Two electrons in an elliptic quantum dot

Two electrons in a trap with frequencies 1 and 1.2 have the relative Hamiltonian H = p² + ¼[x² + 1.44y²] + λ/r on ℝ², in oscillator units, with λ = 9. E₁ ≤ E₂ ≤ … are its triplet levels that are even in x and odd in y.

Bounds, including ρ, are rounded outwards (lower ones down, upper ones up). Gaps come from the printed numbers.

At λ = 0, the levels (i + ½) + 1.2(j + ½), with i even and j odd, begin with 2.3 at (0, 1), 4.3 at (2, 1), 4.7 at (0, 3), 6.3 at (4, 1), 6.7 at (2, 3), 7.1 at (0, 5), 8.3 at (6, 1), 8.7 at (4, 3), 9.1 at (2, 5), 9.5 at (0, 7) and 10.3 at (8, 1). The tangent 9/r ≥ 13.5/2.71 − 4.5r²/2.71³ takes 0.9044 off each squared trap frequency, leaving modes 0.3092 and 0.7318. So E₁ ≥ 6.233 from 4.9815 + 0.5 × 0.3092 + 1.5 × 0.7318 and E₂ ≥ 6.852 from 4.9815 + 2.5 × 0.3092 + 1.5 × 0.7318.

Trial functions are rᵏ sin lθ exp(−0.275r²), with θ the angle from the x axis and |l| ≤ k ≤ D. H sends rᵏ to (l² − k²)rᵏ⁻² + λrᵏ⁻¹ + (1.1k + 1.1)rᵏ + (0.0575 − 0.11 cos²θ)rᵏ⁺², and between l = 1, 3 and 5, cos²θ has diagonal 1/4, 1/2, 1/2 and couplings 1/4 and 1/4.

Levels rise with λ, and if Eₙ₊₁ ≥ ρ, a state with mean η < ρ and variance σ² proves Eₙ ≥ η − σ²/(ρ − η). So start from E₁₁ ≥ 10.3, and raise λ while the Ritz value of E₁₀ (D = 28) stays under that.
λ | Ritz values just below η | η − σ²/(ρ − η) | from here on
1.5 | 7.82, 8.79, 9.18, 9.61 | 10.1552 − (7.1×10⁻²⁵)/(10.3 − 10.1552) | E₁₀ ≥ 10.155
3 | 7.80, 8.51, 9.26, 9.65 | 10.0990 − (1.8×10⁻²²)/(10.155 − 10.0990) | E₉ ≥ 10.098
4.25 | 7.78, 8.24, 9.07, 9.64 | 10.0366 − (9.3×10⁻²²)/(10.098 − 10.0366) | E₈ ≥ 10.036
5.25 | 7.31, 8.10, 8.59, 9.49 | 9.9321 − (1.2×10⁻²¹)/(10.036 − 9.9321) | E₇ ≥ 9.932
6.25 | 6.76, 7.74, 8.42, 8.93 | 9.9051 − (7.0×10⁻²⁴)/(9.932 − 9.9051) | E₆ ≥ 9.905
9 | 6.78, 7.72, 8.85, 9.26 | 9.8539 − (5.5×10⁻²⁵)/(9.905 − 9.8539) | E₅ ≥ 9.853
9 | 6.78, 7.72, 8.85 | 9.2587 − (5.2×10⁻²⁴)/(9.853 − 9.2587) | E₄ ≥ 9.258

At λ = 9, take ρ = 9.258. On the lowest three Ritz vectors, each negative eigenvalue μ of H − ρ against (H − ρ)² gives one of Lehmann's lower bounds ρ + 1/μ, from E₃ down. E₁'s gap is relative to its Coulomb shift 4.48.
D | functions | E₃ | E₂ | E₁ | σ² for E₁ | gap | time
4 | 6 | [7.75, 8.95] | [6.78, 7.81] | [6.30, 6.79] | 0.018 | 11% | 7 ms
6 | 12 | [8.805, 8.855] | [7.7179, 7.7237] | [6.78243, 6.78256] | 0.00030 | 0.0029% | 9 ms
8 | 20 | [8.8495, 8.8508] | [7.72147, 7.72158] | [6.7824999, 6.7825012] | 3.2×10⁻⁶ | 2.9×10⁻⁵% | 10 ms
12 | 42 | [8.85066626, 8.85066642] | [7.721550612, 7.721550623] | [6.782500739, 6.782500740] | 1.7×10⁻¹⁰ | 2.2×10⁻⁸% | 20 ms
For E₁ alone, ρ = 6.852 would have served too. E₁'s trial state has weights 0.9395, 0.0596, 0.0009 in l = 1, 3, 5, and under 0.0001 in each other l.